Quenched free energy of a disordered three-state Potts ladder

Each site of an infinite two-leg ladder has one of three colours. A step adds a rung, with weight u if its colours agree or v if not, times x for each leg along which the colour repeats. Steps are independently of type A with v = 6 or B with v = 3, equally likely, and x = 2 and u = 1 throughout. Bound γ = lim ⟨ln Z⟩/N = −βf per step.

Bounds are rounded outwards (lower ones down, upper ones up), as are the least and greatest ratios below. Gaps come from the printed numbers.

The state is the last rung, alike or unlike. From the old state (row) to the new (column), the transfer matrices are A = [6 60; 5 66] and B = [6 30; 5 33].

By Jensen, averaging Z itself bounds γ from above: (1/2)A + (1/2)B = [12 90; 10 99]/2 has the characteristic polynomial 2λ² − 111λ + 144 and top eigenvalue (111 + 3√1241)/4 ≈ 54.1709, so γ ≤ 3.9922. Multiplying each type's matrix by some c > 0 only adds ⟨ln c⟩ to γ, but can improve this annealed bound (Morita). Annealing shifts the types' frequencies to 0.652 and 0.348, and c = (5, 9) counters that. It gives [84 570; 70 627]/2, with eigenvalue (711 + √454449)/4 ≈ 346.2821, and subtracting (1/2) ln 5 + (1/2) ln 9 leaves γ ≤ 3.9440. Such weights on runs of 2, 3 and 4 steps give 3.9437280, 3.9437280 and 3.9437280. From below, ln Z is convex in the entries' logarithms, so each entry may be replaced by its geometric mean: [6 42.4264; 5 46.6690] has eigenvalue 51.3470, and γ ≥ 3.9386.

End the product of matrices with the column e = (1, 1), which doesn't change γ. A step M after the k steps W multiplies Z by a weighted mean of the ratios of WMe's components to We's, whatever came earlier. So the mean logarithms of the least and greatest ratio bound γ.
k = 0: Ae = (66, 71): 66 to 71; Be = (36, 38): 36 to 38. So (1/2) ln 66 + (1/2) ln 36 ≤ γ ≤ (1/2) ln 71 + (1/2) ln 38, or 3.886 ≤ γ ≤ 3.951.
k = 1: AAe = (4656, 5016): 776/11 to 5016/71; ABe = (2496, 2688): 416/11 to 2688/71; BAe = (2526, 2673): 421/6 to 2673/38; BBe = (1356, 1434): 113/3 to 717/19. So (1/4) ln(776/11) + (1/4) ln(416/11) + (1/4) ln(421/6) + (1/4) ln(113/3) ≤ γ ≤ (1/4) ln(5016/71) + (1/4) ln(2688/71) + (1/4) ln(2673/38) + (1/4) ln(717/19), or 3.9421 ≤ γ ≤ 3.9439.
k = 2: AAAe = (328896, 354336): 6852/97 to 70.642; AABe = (176256, 189888): 3672/97 to 37.857; ABAe = (175536, 189048): 3657/52 to 70.331; ABBe = (94176, 101424): 981/26 to 2113/56; BAAe = (178416, 188808): 70.631 to 70.636; BABe = (95616, 101184): 37.852 to 37.855; BBAe = (95346, 100839): 70.314 to 70.321; BBBe = (51156, 54102): 37.725 to 37.729. The unrounded ratios give 3.943686 ≤ γ ≤ 3.943733.
k = 3: AAAAe = (23233536, 25030656): 70.640 to 70.642; AAABe = (12450816, 13413888): 37.856 to 37.857; AABAe = (12396096, 13354848): 70.330 to 70.331; AABBe = (6650496, 7164864): 37.732 to 37.733; ABAAe = (12398976, 13353408): 70.634 to 70.636; ABABe = (6644736, 7156224): 37.853 to 37.855; ABBAe = (6622416, 7132104): 70.319 to 70.320; ABBBe = (3553056, 3826512): 37.727 to 37.728; BAAAe = (12603456, 13337568): 70.640 to 70.641; BAABe = (6754176, 7147584): 37.856 to 37.857; BABAe = (6724656, 7116264): 70.329 to 70.330; BABBe = (3607776, 3817872): 37.731 to 37.732; BBAAe = (6734736, 7122744): 70.634 to 70.635; BBABe = (3609216, 3817152): 37.853 to 37.854; BBBAe = (3597246, 3804417): 70.319 to 70.320; BBBBe = (1929996, 2041146): 37.727 to 37.728. The unrounded ratios give 3.9437268 ≤ γ ≤ 3.9437281.

Gaps are relative to the plain annealed bound's excess over the last row's midpoint, 0.0485.
k | sequences | γ ≥ | γ ≤ | gap | time
3 | 16 | 3.9437268 | 3.9437281 | 0.0027% | <0.01 s
4 | 32 | 3.943727932 | 3.943727965 | 6.8×10⁻⁵% | <0.01 s
5 | 64 | 3.943727960 | 3.943727962 | 4.1×10⁻⁶% | <0.01 s

The periodic chain AB = [336 2160; 360 2328] grows at 3.9435 per step, below γ. Long pure stretches, with eigenvalues 36 + 20√3 and (39 + √1329)/2, give 3.9440, above γ.